The Hartree–Fock weight in nitrogen dioxide, from energy moments

Nitrogen dioxide, NO₂, lies in the yz plane, with z pointing from N along the bisector of its two equal bonds. It has N–O = 1.19 Å and ∠ONO = 135°. Ĥ is the Coulomb Hamiltonian of 17 electrons (6 more are frozen) in 11 orbitals: 3a₁² 2b₂² 4a₁² 5a₁² 3b₂² 1b₁² 4b₂² 1a₂² 6a₁¹ of Hartree–Fock (ROHF) in cc-pVDZ, and the lowest 2 of the 3 virtual combinations closest to the STO-3G space. Its rounded integrals define a finite-basis problem, not the continuum one. Energies are in mEh, with totals counted from E(ROHF) = −204.041 Eh. The spin-averaged Fock levels are 3a₁ −1663 (57% on O), 2b₂ −1483 (67% on O), 4a₁ −912 (81% on O), 5a₁ −776 (60% on O), 3b₂ −773 (83% on O), 1b₁ −756 (53% on O), 4b₂ −544 (100% on O), 1a₂ −521 (100% on O), 6a₁ −223 (51% on N), 2b₁ 139 (53% on N) and 7a₁ 586 (52% on O). Percentages are uncertified weights of orbitals on sets of like atoms and, below, of vectors in excitations i → a of the ROHF determinant (only the largest are listed).

ψ is the lowest of 1391 ²A₁ states (in C₂v), with energy E₀. Bound w = |⟨Φ|ψ⟩|², for the ROHF determinant Φ, from its Lanczos coefficients a_k (diagonal) and b_k, which encode its energy moments, and a sharp floor under the second level. Bounds are rounded outwards. Widths are taken from the printed bounds; other table entries, intermediate steps and diagnostics use unrounded values.

As exceptions, (V/D)², the share of the variance and the share of the slack come from the printed numbers.

The second ²A₁ level (69% 5a₁ → 6a₁), rounded down, is β = 190. A verified Cholesky factorization of Ĥ − β plus a rank-one term proves that only ψ lies below it (this step needs the whole matrix, and is not timed below). So w is Φ's whole weight below 190. These are the heaviest excitations in ψ, each with the norm V and mean energy D of its part of ĤΦ, and the first-order weight (V/D)² (all uncertified):
excitation | coupling V | energy D | (V/D)² | weight in ψ
4b₂ 1a₂ → 6a₁ 2b₁ | 121 | 765 | 0.025 | 0.017
1a₂² → 2b₁² | 137 | 791 | 0.030 | 0.016
1b₁² → 2b₁² | 132 | 1034 | 0.016 | 0.0072
5a₁ 1b₁ → 6a₁ 2b₁ | 115 | 1033 | 0.012 | 0.0062
1b₁ → 2b₁ | 12 | 417 | 0.00083 | 0.0048

Their V² make up 29% of the variance, b₁² = 470.85². With a₁ = 0, Cantelli's inequality gives w ≥ 190²/(190² + 470.85²) ≈ 0.140. Next, a₂ = 2126.71, so the Ritz values are 1063.355 ∓ √(1063.355² + 470.85²) = −99.58 and 2226.29. As E₀ is below the first, averaging (Ĥ − 2226.29)² in Φ gives w ≤ (470.85² + 2226.29²)/2325.87² ≈ 0.958 (Gauss). For the other side, the pivots of the Lanczos matrix minus β start from d₁ = −190, with d₂ = 2126.71 − 190 + 470.85²/190 = 3103.6. Closing the chain with a* = β + b₂²/d₂ = 190 + 1107.30²/3103.6 = 585.1 makes β an eigenvalue, with the levels −246.6, 190 and 2768.4 (Gauss–Radau) and the lowest eigenvector (1, −0.5237, 0.6973). No spectrum with these moments has less weight below β (Chebyshev–Markov–Stieltjes), so w ≥ 1/(1 + 0.5237² + 0.6973²) ≈ 0.568.

Repeating this for 10 steps (9 ms to find a_k and b_k), the lowest levels also enclose E₀ (Lehmann, Ritz). The last column uses the uncertified w = 0.90425:
k | a_k | b_k | d_k | a* | E₀ ≥ | E₀ ≤ | w ≥ | w ≤ | width/(1 − w)
1 | 0 | 471 | −190 | −977 | −1166.9 | 0 | 0.140 | 1 | 9.0
2 | 2127 | 1107 | 3104 | 585 | −246.6 | −99.5 | 0.568 | 0.958 | 4.1
3 | 3093 | 1581 | 2508 | 1187 | −158.0 | −118.9 | 0.779 | 0.934 | 1.6
4 | 3684 | 1821 | 2497 | 1518 | −138.2 | −125.0 | 0.856 | 0.921 | 0.68
5 | 3789 | 1858 | 2271 | 1711 | −132.6 | −127.5 | 0.883 | 0.914 | 0.32
6 | 4123 | 1975 | 2412 | 1808 | −130.6 | −128.5 | 0.895 | 0.910 | 0.16
7 | 3612 | 1568 | 1804 | 1553 | −129.89 | −129.08 | 0.9002 | 0.9067 | 0.068
8 | 3438 | 1622 | 1885 | 1586 | −129.62 | −129.30 | 0.9024 | 0.9053 | 0.030
9 | 3909 | 1841 | 2323 | 1650 | −129.50 | −129.37 | 0.9034 | 0.9048 | 0.015
10 | 3723 | 1584 | 2073 | 1401 | −129.448 | −129.402 | 0.90397 | 0.90449 | 0.0054

At k = 3, 81% of the slack is in the lower bound, whose spectrum puts 0.18 at 190. The true second level has 0.0015, and the heaviest excited levels have 0.0044 at 336 (52% 4a₁ → 6a₁), 0.014 at 425 (30% 1b₁ → 2b₁) and 0.0054 at 902 (31% 4a₁ → 7a₁), uncertified. Lowering β to 30 or −66 would leave w ≥ 0.524 or 0.114. Knowing E₀ = −129.42 would give Eckart's w ≥ 190/319.42 ≈ 0.594, and Gordon's w ≤ 1/(1 + (129.42/470.85)²) ≈ 0.930, and then [0.846, 0.915] at k = 2, [0.886, 0.909] at k = 3 and [0.8978, 0.9062] at k = 4.

Varying ∠ONO, with new orbitals each time:
∠ONO | b₁ | a₂ | b₂ | β | w ≥ (Cantelli) | w at k = 2 | w later | heaviest excitation
120° | 468 | 2169 | 1150 | 148 | 0.090 | [0.485, 0.960] | [0.8941, 0.8992] at k = 8 | 2.5% 4b₂ 1a₂ → 6a₁ 2b₁
135° | 471 | 2127 | 1107 | 190 | 0.140 | [0.568, 0.958] | [0.9024, 0.9053] at k = 8 | 1.7% 4b₂ 1a₂ → 6a₁ 2b₁
140° | 471 | 2109 | 1094 | 204 | 0.158 | [0.591, 0.957] | [0.9038, 0.9064] at k = 8 | 1.6% 4b₂ 1a₂ → 6a₁ 2b₁
160° | 469 | 2043 | 1050 | 166 | 0.111 | [0.538, 0.955] | [0.9059, 0.9083] at k = 8 | 1.5% 1a₂² → 2b₁²